A Lovász matrix for seven Pauli strings on four qubits

Each site has a spin ½ with Pauli matrices X, Y, Z, and a string is a product of these. Enclose the lowest eigenvalue E₀ of
  H = −2X₄ + 3X₁X₂ − 3Z₁X₄ + Y₁X₄ + 2X₃Z₄ − Y₁X₂Z₄ − X₁Z₂Z₄

Bounds are rounded outwards (lower ones down, upper ones up). Percentages come from the rounded numbers as printed.

These terms anticommute:
  X₄ with X₃Z₄, Y₁X₂Z₄, X₁Z₂Z₄
  X₁X₂ with Z₁X₄, Y₁X₄, Y₁X₂Z₄, X₁Z₂Z₄
  Z₁X₄ with Y₁X₄, X₃Z₄
  Y₁X₄ with X₃Z₄, Y₁X₂Z₄
On any set of mutually anticommuting strings P, Σ⟨P⟩² ≤ 1, because the operator Σ⟨P⟩P has the mean Σ⟨P⟩² and squares to that same number. These inequalities can be added with weights. The weighted sets
  2 × {X₁X₂, Z₁X₄, Y₁X₄}
  1 × {X₁X₂, Y₁X₄, Y₁X₂Z₄}
  1 × {X₄, X₁Z₂Z₄}
  1 × {X₄, X₃Z₄}
  1 × {Z₁X₄, Y₁X₄, X₃Z₄}
add up to 2⟨X₄⟩² + 3⟨X₁X₂⟩² + 3⟨Z₁X₄⟩² + 4⟨Y₁X₄⟩² + 2⟨X₃Z₄⟩² + ⟨Y₁X₂Z₄⟩² + ⟨X₁Z₂Z₄⟩² ≤ 6. By Cauchy–Schwarz, with each squared coupling divided by its coefficient in that sum,
  ⟨H⟩² ≤ 6·(4/2 + 9/3 + 9/3 + 1/4 + 4/2 + 1 + 1) = 147/2,
so E₀ ≥ −7√6/2 ≥ −8.5733.

The strings X₃Z₄, X₄, Y₁X₂Z₄, X₁X₂, Z₁X₄ form an odd cycle in which only neighbours anticommute, so such sets need not be optimal. Write H = Σ hₖPₖ, in the order of H's terms. For a real symmetric N ⪰ 0, the operator Σ NₖₗPₖPₗ is a sum of squares, and the entries of anticommuting pairs drop out of it. With Nₖₗ = −5hₖhₗ for commuting pairs, take N =
  [36, 30, −30, 10, −14, 6, 8]
  [30, 38, −13, 7, −30, −3, −3]
  [−30, −13, 38, −10, −6, −15, −15]
  [10, 7, −10, 4, −2, 1, 5]
  [−14, −30, −6, −2, 32, 10, 10]
  [6, −3, −15, 1, 10, 21, −5]
  [8, −3, −15, 5, 10, −5, 21]
It is positive semidefinite, since
  xᵀNx = (1/4)(10x₁ + 7x₂ − 10x₃ + 4x₄ − 2x₅ + x₆ + 5x₇)² + (1/44)(22x₁ + 25x₂ − 10x₃ − 18x₅ + 7x₆ − 9x₇)² + (2/649)(56x₂ + 59x₃ − 83x₅ − 60x₆ − 25x₇)² + (1/6549)(111x₂ − 115x₅ + 96x₆ − 137x₇)² + (11/888)(−x₅ + 24x₆ − 25x₇)² + (1/216)(9x₅ − 7x₇)² + (4/27)x₇².
All cross terms cancel in 5H² + Σ NₖₗPₖPₗ = 5·29 + 190. So H² ≤ 67 and E₀ ≥ −√67 ≥ −8.1854.

For an upper bound, take these blocks side by side (unnormalized, with Z = 1 on ↑):
  (4 − i)|↑↑↑⟩ + 7|↑↑↓⟩ + (1 − 4i)|↑↓↑⟩ + (1 − 7i)|↑↓↓⟩ + |↓↑↑⟩ + (−3 + 3i)|↓↑↓⟩ + (−2 + i)|↓↓↑⟩ + (−4 − 3i)|↓↓↓⟩ on sites 1, 2 and 4, with ⟨X₄⟩ = 59/91, ⟨Z₄⟩ = −51/91, ⟨X₁X₂⟩ = −60/91, ⟨Y₁X₄⟩ = −23/91, ⟨Z₁X₄⟩ = 55/91, ⟨X₁Z₂Z₄⟩ = 48/91, ⟨Y₁X₂Z₄⟩ = 45/91
  |↑⟩ + |↓⟩ on site 3, with ⟨X₃⟩ = 1
A term's mean is the product of its parts' means in the blocks. This gives ⟨H⟩ = −2·(59/91) + 3·(−60/91) − 3·(55/91) − 23/91 + 2·(−51/91) − 45/91 − 48/91 = −681/91 ≤ −7.4835.

Hence −8.1854 ≤ E₀ ≤ −7.4835, a gap of 9.4% of the trial energy's depth below the spectrum's mean (at 0). Numerically (uncertified) E₀ ≈ −7.5339, so the lower bound has 93% of the slack.